A one-dimensional cluster ABCD with contact forces

The real line holds one particle A of mass 1, one particle B of mass 1, one particle C of mass 1 and one particle D of mass 5. H = Σpᵢ²/2mᵢ + Σgᵢⱼδ(xᵢ − xⱼ) over six pairs (ħ = 1), where g(AB) = 1, g(AC) = −1, g(AD) = −2, g(BC) = −1, g(BD) = −4 and g(CD) = 1. Is ABCD stable, and where is the bottom E of its spectrum?

Decimal bounds, including those on the margin of stability, are rounded outwards (lower ones down, upper ones up). Percentages come from the printed bounds.

A pair of reduced mass μ has the cusp exp(−κ|x|), with κ = −μg: κ(AB) = −1 × 1/2 = −1/2, κ(AC) = 1 × 1/2 = 1/2, κ(AD) = 2 × 5/6 = 5/3, κ(BC) = 1 × 1/2 = 1/2, κ(BD) = 4 × 5/6 = 10/3 and κ(CD) = −1 × 5/6 = −5/6. So AC is bound at −½ × 1/2 × 1 = −1/4, AD is bound at −½ × 5/3 × 2 = −5/3, BC is bound at −½ × 1/2 × 1 = −1/4 and BD is bound at −½ × 10/3 × 4 = −20/3.

Hall–Post: the internal kinetic energy is the sum of the pairs' relative ones with weights (mᵢ + mⱼ)/8, and each weight divides that pair's energy. Dropping the AB and CD repulsion leaves E ≥ −(1/4)/(1/4) − (5/3)/(3/4) − (1/4)/(1/4) − (20/3)/(3/4) = −118/9 ≥ −13.1112.

Barta: E is at least the least Hψ/ψ of any positive ψ. The product ψ of the six cusps cancels every δ, and decays in each gap at the rate a = Σκ of the pairs spanning it. With vᵢ = −∂ᵢ ln ψ/mᵢ, the twelve orderings up to reflection have
ordering | a | v | Hψ/ψ = −Σ½mv² | probability, rounded to sum to 1
ABCD | 5/3, 6, 25/6 | −5/3, −13/3, 11/6, 5/6 | −511/36 | 0.0033
ABDC | 5/3, 6, 1/6 | −5/3, −13/3, 7/6, 1/6 | −511/36 | 0.0819
ACBD | 5/3, 5/6, 25/6 | −5/3, 5/6, −10/3, 5/6 | −325/36 | 0.0236
ACDB | 5/3, 5/6, 10/3 | −5/3, 5/6, −1/2, 10/3 | −95/12 | 0.0295
ADBC | 5/3, 5/2, 1/6 | −5/3, −1/6, 7/3, 1/6 | −151/36 | 0.1965
ADCB | 5/3, 5/2, 10/3 | −5/3, −1/6, −5/6, 10/3 | −265/36 | 0.0098
BACD | 10/3, 6, 25/6 | −10/3, −8/3, 11/6, 5/6 | −451/36 | 0.0016
BADC | 10/3, 6, 1/6 | −10/3, −8/3, 7/6, 1/6 | −451/36 | 0.0409
BCAD | 10/3, 5/2, 25/6 | −10/3, 5/6, −5/3, 5/6 | −325/36 | 0.0039
BDAC | 10/3, 5/6, 1/6 | −10/3, 1/2, 2/3, 1/6 | −77/12 | 0.2947
CABD | 1/6, 5/6, 25/6 | −1/6, −2/3, −10/3, 5/6 | −271/36 | 0.2357
CBAD | 1/6, 5/2, 25/6 | −1/6, −7/3, −5/3, 5/6 | −211/36 | 0.0786
The least value, in ABCD and ABDC, proves E ≥ −511/36 ≥ −14.1945. The probabilities go as 1/Πa, and averaging with their unrounded values gives E ≤ −132775/18324 ≤ −7.2459.

The v need not be a gradient. Squaring ∂ᵢ + mᵢvᵢ proves E ≥ −max Σ½mv² whenever the separation speeds of two neighbours, before and after their exchange, add up to at least −2g: −2 for AB, 2 for AC, 4 for AD, 2 for BC, 8 for BD and −2 for CD. The optimum rounds to this, with v reversed and negated in mirror images.
ordering | v | Σ½mv²
ABCD | −0.82, −3.22, 1.97, 0.41 | 7.8811
ABDC | −1.09, −3.35, 0.81, 0.37 | 7.914
ACBD | −1.42, 0.06, −3.13, 0.89 | 7.8887
ACDB | −1.47, 0.57, −0.51, 3.47 | 7.9136
ADBC | −1.64, −0.51, 3.33, 0.84 | 7.8923
ADCB | −1.67, −0.14, −1.06, 3.43 | 7.8877
BACD | −2.49, −2.09, 1.98, 0.52 | 7.9203
BADC | −2.54, −2.28, 0.9, 0.36 | 7.9148
BCAD | −3.06, 0.45, −1.62, 0.85 | 7.9015
BDAC | −3.61, 0.29, 1.11, 1.07 | 7.9148
CABD | −1.04, −0.52, −3.16, 0.94 | 7.8778
CBAD | −0.95, −2.46, −1.82, 1.05 | 7.8895
In ADBC, for instance, AD has 1.13 + 2.87 = 4 with DABC, DB has 3.84 + 4.16 = 8 with ABDC and BC has −2.49 + 4.49 = 2 with ADCB. Hence E ≥ −7.9203.

For an upper bound, let the rate in a gap depend freely on the two groups that it separates: a = 1.6 for A–BCD, 3.4 for B–ACD, 0.65 for C–ABD, 4.6 for D–ABC, 5.3 for AB–CD, 1.4 for AC–BD and 3.5 for AD–BC.
ordering | probability, rounded to sum to 1 | v | Σ½mv² | contacts Σga
ABCD | 0.0167 | −1.6, −3.7, 0.7, 0.92 | 10.49 | 1.6 − 5.3 + 4.6 = 0.9
ABDC | 0.1181 | −1.6, −3.7, 0.93, 0.65 | 10.50 | 1.6 − 21.2 + 0.65 = −18.95
ACBD | 0.0632 | −1.6, 0.2, −3.2, 0.92 | 8.536 | −1.6 − 1.4 − 18.4 = −21.4
ACDB | 0.0855 | −1.6, 0.2, −0.4, 3.4 | 7.480 | −1.6 + 1.4 − 13.6 = −13.8
ADBC | 0.1789 | −1.6, −0.38, 2.85, 0.65 | 5.914 | −3.2 − 14 − 0.65 = −17.85
ADCB | 0.0342 | −1.6, −0.38, 0.1, 3.4 | 7.426 | −3.2 + 3.5 − 3.4 = −3.1
BACD | 0.0078 | −3.4, −1.9, 0.7, 0.92 | 9.946 | 3.4 − 5.3 + 4.6 = 2.7
BADC | 0.0556 | −3.4, −1.9, 0.93, 0.65 | 9.959 | 3.4 − 10.6 + 0.65 = −6.55
BCAD | 0.0119 | −3.4, −0.1, −1.1, 0.92 | 8.506 | −3.4 − 3.5 − 9.2 = −16.1
BDAC | 0.2104 | −3.4, 0.4, 0.75, 0.65 | 6.673 | −13.6 − 2.8 − 0.65 = −17.05
CABD | 0.1555 | −0.65, −0.75, −3.2, 0.92 | 7.729 | −0.65 + 1.4 − 18.4 = −17.65
CBAD | 0.0622 | −0.65, −2.85, −1.1, 0.92 | 6.994 | −0.65 + 3.5 − 9.2 = −6.35
The unrounded entries give E ≤ −7.6363, and sums of 3, 8 and 24 such functions give −7.6639, −7.7187 and −7.7347 (0.82 s).

Against E ≤ −7.7347, relative gaps are 70% for Hall–Post, 84% for Barta and 2.1% for the unrounded v, whose bound is −7.9008 (20 ms). Dropping the AB repulsion lowers that to −8.852. Dropping the CD repulsion lowers that to −8.496. Uncertified, the optimum's multipliers (and the trial state) give probability 0.150 (0.189) to BDAC, 0.168 (0.182) to ADBC and 0.158 (0.138) to ABDC, the trial state's three likeliest orderings, while ⟨δ⟩ is 0.75 (0.81) for AB, 0.64 (0.57) for AC, 1.34 (1.29) for AD, 0.61 (0.52) for BC, 3.24 (3.26) for BD and 0.36 (0.43) for CD.

The same bound on the fragments gives thresholds of at least −7.4604 for C + ABD, −83/12 for AC + BD, at least −6.7082 for A + BCD, −23/12 for AD + BC, at least −1.8350 for B + ACD, at least −0.4445 for D + ABC and 0 for AB + CD. So ABCD is stable, by at least 0.2743, or about 3.5% of |E|.